Hydrogen in a spherical cavity: Temple and Lehmann bounds

In atomic units, H = −½∇² − 1/r acts in the 3D continuum region r < 15, with ψ = 0 at r = 15. Enclose E, the second level with ℓ = 2. Levels are counted within that sector.

Bounds, including intermediate ones, are rounded outwards (lower ones down, upper ones up). Gaps and percentages come from the printed numbers.

If E < ρ ≤ E₃, the third level, then (H − E)(H − ρ) ≥ 0. That gives Temple's E ≥ ⟨H⟩ − variance/(ρ − ⟨H⟩) whenever ⟨H⟩ < ρ. Removing the wall at r = 15 lowers every level, to the Coulomb level n = 2 + 3 = 5, so E₃ ≥ −1²/(2·5²) = −0.02000. A share 0.41 of the kinetic energy holds −1/r above its level n = 3, −(1/18)/0.41. The other 0.59 sees the empty cavity, whose third level exceeds 0.3374, so E₃ ≥ 0.59·0.3374 − (1/18)/0.41 ≥ 0.06356. The tangent 1/r ≤ (75/32)/r² + 8/75 turns the empty cavity's Bessel order 5/2 into 5/4. That function's third positive zero exceeds 10.54, so E₃ ≥ 10.54²/450 − 8/75 ≥ 0.1402. Rounding down, take ρ = 0.14.

Put r = 15x and write the radial function as r² f(x). On 0 < x < 1,
  Hf = [−x f″ − 6f′ − 30f]/(450x).
The measure is x⁶ dx, and f needs f(1) = 0. The first four basis functions are
  f₁ = 1 − x,  Hf₁ = −(4/75)/x + 1/15
  f₂ = x − x²,  Hf₂ = −(1/75)/x − 8/225 + (1/15)x
  f₃ = x² − x³,  Hf₃ = −7/225 − (1/75)x + (1/15)x²
  f₄ = x³ − x⁴,  Hf₄ = −(4/75)x + (1/75)x² + (1/15)x³
i, j | ⟨fᵢ, fⱼ⟩ | ⟨fᵢ, Hfⱼ⟩ | ⟨Hfᵢ, Hfⱼ⟩
1, 1 | 1/252 | −1/12600 | 11/590625
1, 2 | 1/360 | −1/37800 | 271/14175000
2, 2 | 1/495 | 1/113400 | 38/1771875
1, 3 | 1/495 | 0 | 19/945000
2, 3 | 1/660 | 23/891000 | 101/4252500
3, 3 | 1/858 | 17/445500 | 181/6682500
1, 4 | 1/660 | 1/74250 | 1/47250
2, 4 | 1/858 | 1/29700 | 2413/93555000
3, 4 | 1/1092 | 7/160875 | 91/3037500
4, 4 | 1/1365 | 43/900900 | 2429/72393750

The 2×2 secular equation 4725ε² − 340ε − 22 = 0 has roots −0.041161 and 0.11312 (rounded up), so E ≤ 0.11312. Lehmann's vector, which maximizes the Temple bound, is near
  f = 2f₁ − f₂ = 2 − 3x + x²,
  Hf = −(7/75)/x + 38/225 − (1/15)x,
with ⟨H⟩ = −253/8460 ≈ −0.02991 and variance 0.001977. Subtracting 0.001977/0.1699 ≈ 0.01164 gives E ≥ −0.0416.
The 3×3 secular equation 7087500ε³ − 2450250ε² − 11550ε + 5291 = 0 has roots −0.045797, 0.047366 and 0.34415 (rounded up), so E ≤ 0.047366. Lehmann's vector is near
  f = 10f₁ − 26f₂ + 15f₃ = 10 − 36x + 41x² − 15x³,
  Hf = −(14/75)/x + 253/225 − (29/15)x + x²,
with ⟨H⟩ = 377/7326 ≈ 0.05146 and variance 0.001574. Subtracting 0.001574/0.08854 ≈ 0.01778 gives E ≥ 0.0336.
The 4×4 secular equation ε⁴ − 0.8838095ε³ + 0.1236995ε² + 0.002441218ε − 2.485044e-4 ≈ 0 has roots −0.046566, 0.040829, 0.18571 and 0.70385 (rounded up), so E ≤ 0.040829. Lehmann's vector is near
  f = 47f₁ − 163f₂ + 174f₃ − 60f₄ = 47 − 210x + 337x² − 234x³ + 60x⁴,
  Hf = −(1/3)/x + 791/225 − (749/75)x + (54/5)x² − 4x³,
with ⟨H⟩ = 52751/1273950 ≈ 0.041407 and variance 1.349e-4. Subtracting 1.349e-4/0.09859 ≈ 0.001368 gives E ≥ 0.04003.

More polynomials close the gap, which is given relative to Δ = E₃ − E ≈ 0.136:
functions | Ritz upper | Temple with Ritz's vector | Lehmann lower | gap/Δ | seconds
2 | 0.12 | −1.34 | −0.05 | 1.3 | 0.002
3 | 0.048 | −0.008 | 0.033 | 0.11 | 0.003
4 | 0.04083 | 0.03735 | 0.04011 | 0.0053 | 0.004
5 | 0.0406222 | 0.0406176 | 0.0406206 | 1.2e-5 | 0.004
7 | 0.040622014 | 0.040621965 | 0.040621997 | 1.3e-7 | 0.008
9 | 0.0406220124591 | 0.0406220124474 | 0.0406220124550 | 3.0e-11 | 0.01

The lower bound that each floor gives, with four functions (the last is min Hψ/ψ for a polynomial with two nodes):
floor | ρ | Lehmann
free atom | −0.02 | no bound
shared kinetic energy | 0.06356 | 0.036470
inverse-square tangent | 0.1402 | 0.040113
local energy | 0.176 | 0.040559
At ρ = 0.14, raising the lower bound from 0.04011 to 0.0406220124550 closes 71% of the 4-function gap.

Local-energy bounds on the same level as the outer wall moves:
outer wall's r | lower | upper
10.5 | 0.17368 | 0.17369
13.5 | 0.06861 | 0.06862
15 | 0.04062 | 0.04063
19.5 | −0.00282 | −0.00281
The level crosses zero between r = 15 and 19.5.